Effective mass along ∇x from the ground state's density, in a body-centred cubic lattice with space group Ia3̄

In the infinite continuum, H = −∇² + (∇²√ρ)/√ρ has ground state √ρ, where

ρ = 1 + 0.6 C₁
C₁ = sin 3x sin 2y cos z + cyclic

For small k along ∇x the lowest band is φ|k|². Bound φ = m/m*, which is also a mean-field condensate's superfluid fraction at this density. “+ cyclic” adds the two images, under x → y → z → x, of all the terms before it in its sum.

Bounds and percentage ranges are rounded outwards (lower limits down, upper ones up). Percentages come from the printed numbers.

For periodic u, the state √ρ exp(iκ(x + u)) has energy κ²J, where J = ⟨ρ|∇(x + u)|²⟩ is a mean over the cell. The best u is exact to order κ², so φ = min J. Subdividing the cell proves 0.25 ≤ ρ ≤ 2.37, so φ ≥ 0.25. By Cauchy–Schwarz, any conserved current also gives a lower bound. A uniform one gives φ ≥ 1/⟨1/ρ⟩ ≥ 0.84, and straight streamlines (Leggett) the mean of each line's harmonic mean, φ ≥ 0.85. At fixed x, ρ averages to 1, so no u(x) improves on φ ≤ 1.

Any u has a residual r = ∇·ρ∇(x + u), and correcting it would lower J by exactly ⟨r (−∇·ρ∇)⁻¹ r⟩. Replacing ρ there by its extremes puts the minimum between J − R/0.25 and J − R/2.37, where R = ⟨r (−∇²)⁻¹ r⟩. These 36 waves are needed, with −∇²f = tf:

wave | t | mean square
f₁ = cos 3x sin 2y cos z | 14 | 1/8
f₂ = cos 2x cos y sin 3z | 14 | 1/8
f₃ = sin x sin 3y sin 2z | 14 | 1/8
f₄ = sin 2x | 4 | 1/2
f₅ = cos 2x cos y sin z | 6 | 1/8
f₆ = cos x sin 2y cos z | 6 | 1/8
f₇ = sin x sin y sin 2z | 6 | 1/8
f₈ = sin 4x | 16 | 1/2
f₉ = cos 4x cos y sin z | 18 | 1/8
f₁₀ = cos x sin 4y cos z | 18 | 1/8
f₁₁ = sin x sin y sin 4z | 18 | 1/8
f₁₂ = sin 4x cos 2y | 20 | 1/4
f₁₃ = sin 2x cos 4z | 20 | 1/4
f₁₄ = cos 4x cos y sin 3z | 26 | 1/8
f₁₅ = cos 3x sin 4y cos z | 26 | 1/8
f₁₆ = sin x sin 3y sin 4z | 26 | 1/8
f₁₇ = sin 5x sin y sin 2z | 30 | 1/8
f₁₈ = cos 2x cos 5y sin z | 30 | 1/8
f₁₉ = cos x sin 2y cos 5z | 30 | 1/8
f₂₀ = sin 6x | 36 | 1/2
f₂₁ = sin 5x sin 3y sin 2z | 38 | 1/8
f₂₂ = cos 3x sin 2y cos 5z | 38 | 1/8
f₂₃ = cos 2x cos 5y sin 3z | 38 | 1/8
f₂₄ = sin 6x cos 2z | 40 | 1/4
f₂₅ = sin 2x cos 6y | 40 | 1/4
f₂₆ = sin 5x sin y sin 4z | 42 | 1/8
f₂₇ = cos 4x cos 5y sin z | 42 | 1/8
f₂₈ = cos x sin 4y cos 5z | 42 | 1/8
f₂₉ = sin 5x sin 3y sin 4z | 50 | 1/8
f₃₀ = cos 4x cos 5y sin 3z | 50 | 1/8
f₃₁ = cos 3x sin 4y cos 5z | 50 | 1/8
f₃₂ = sin 6x cos 4y | 52 | 1/4
f₃₃ = sin 4x cos 6z | 52 | 1/4
f₃₄ = sin 6x cos 4y cos 2z | 56 | 1/8
f₃₅ = sin 4x cos 2y cos 6z | 56 | 1/8
f₃₆ = sin 2x cos 6y cos 4z | 56 | 1/8

∇x·∇C₁ = 3 f₁ + 2 f₂ − f₃. So u = 0 has r = 1.8 f₁ + 1.2 f₂ − 0.6 f₃ and R = 1.8²×(1/8)/14 + 1.2²×(1/8)/14 + 0.6²×(1/8)/14 ≈ 0.04500, giving 0.820 ≤ φ ≤ 0.982, which gains nothing from below. Next vary u in f₁, f₂ and f₃.

−∇·(C₁∇f₁) = (7/8) f₂ − (7/8) f₃ + (3/8) f₅ − (3/8) f₇ + (9/8) f₉ − (9/8) f₁₁ + (13/8) f₁₄ − (13/8) f₁₆ + (15/8) f₁₇ − (15/8) f₁₈ + (9/4) f₂₀ + (19/8) f₂₁ − (19/8) f₂₃ + (5/2) f₂₄ + (21/8) f₂₆ − (21/8) f₂₇ + (25/8) f₂₉ − (25/8) f₃₀ − (13/4) f₃₂ − (7/2) f₃₄
−∇·(C₁∇f₂) = (7/8) f₁ + (7/8) f₃ + (3/8) f₆ + (3/8) f₇ + f₈ + (9/8) f₁₀ + (9/8) f₁₁ + (5/4) f₁₂ + (13/8) f₁₅ + (13/8) f₁₆ + (15/8) f₁₇ − (15/8) f₁₉ + (19/8) f₂₁ − (19/8) f₂₂ + (21/8) f₂₆ − (21/8) f₂₈ + (25/8) f₂₉ − (25/8) f₃₁ − (13/4) f₃₃ − (7/2) f₃₅
−∇·(C₁∇f₃) = −(7/8) f₁ + (7/8) f₂ + (1/4) f₄ + (3/8) f₅ + (3/8) f₆ − (9/8) f₉ + (9/8) f₁₀ − (5/4) f₁₃ − (13/8) f₁₄ − (13/8) f₁₅ − (15/8) f₁₈ − (15/8) f₁₉ + (19/8) f₂₂ − (19/8) f₂₃ − (5/2) f₂₅ + (21/8) f₂₇ − (21/8) f₂₈ + (25/8) f₃₀ + (25/8) f₃₁ + (7/2) f₃₆

With coefficients c₁, c₂ and c₃, J = 1 − 0.45 c₁ − 0.3 c₂ + 0.15 c₃ + 1.75 c₁² + 0.13125 c₁c₂ − 0.13125 c₁c₃ + 1.75 c₂² + 0.13125 c₂c₃ + 1.75 c₃². Near its minimum, u = 0.12 f₁ + 0.08 f₂ − 0.04 f₃ has J ≈ 0.9567 and
r = 0.057 f₁ + 0.038 f₂ − 0.019 f₃ + 0.006 f₄ − 0.018 f₅ − 0.009 f₆ + 0.009 f₇ − 0.048 f₈ − 0.108 f₉ − 0.027 f₁₀ + 0.027 f₁₁ − 0.06 f₁₂ − 0.03 f₁₃ − 0.156 f₁₄ − 0.117 f₁₅ + 0.039 f₁₆ − 0.225 f₁₇ + 0.09 f₁₈ + 0.045 f₁₉ − 0.162 f₂₀ − 0.285 f₂₁ + 0.171 f₂₂ + 0.114 f₂₃ − 0.18 f₂₄ − 0.06 f₂₅ − 0.315 f₂₆ + 0.252 f₂₇ + 0.063 f₂₈ − 0.375 f₂₉ + 0.3 f₃₀ + 0.225 f₃₁ + 0.234 f₃₂ + 0.156 f₃₃ + 0.252 f₃₄ + 0.168 f₃₅ + 0.084 f₃₆.
Then R ≈ 0.00352 (its largest parts being 10% from f₂₀, 10% from f₂₉ and 8.4% from f₂₆), so 0.942 ≤ φ ≤ 0.956. The best u has the symmetry of ∇x·∇ρ, and all such waves up to a cutoff give:

symmetrized waves in u | J ≤ | φ ≥ | φ ≤ | width/(1 − φ) | time
16 with t ≤ 14 | 0.957 | 0.941 | 0.956 | 32% | 1 ms
39 with t ≤ 26 | 0.957 | 0.943 | 0.955 | 25% | 4 ms
94 with t ≤ 50 | 0.9538 | 0.9502 | 0.9534 | 6.8% | 5 ms
214 with t ≤ 86 | 0.95292 | 0.95218 | 0.95284 | 1.4% | 10 ms
381 with t ≤ 128 | 0.95274 | 0.95258 | 0.95273 | 0.32% | 19 ms

So 1.04961 ≤ m*/m ≤ 1.04979. The table's percentages take 1 − φ as 0.04727. Second order in ρ − 1 gives 1 − 0.04500, which is provably too high, by 4.8% to 5.2% of 1 − φ.

Changing the modulation gives:

ρ | second order | certified φ
1 + 0.3 C₁ | 0.9888 | [0.9887, 0.9888]
1 − 0.3 C₁ | 0.9888 | [0.9882, 0.9883]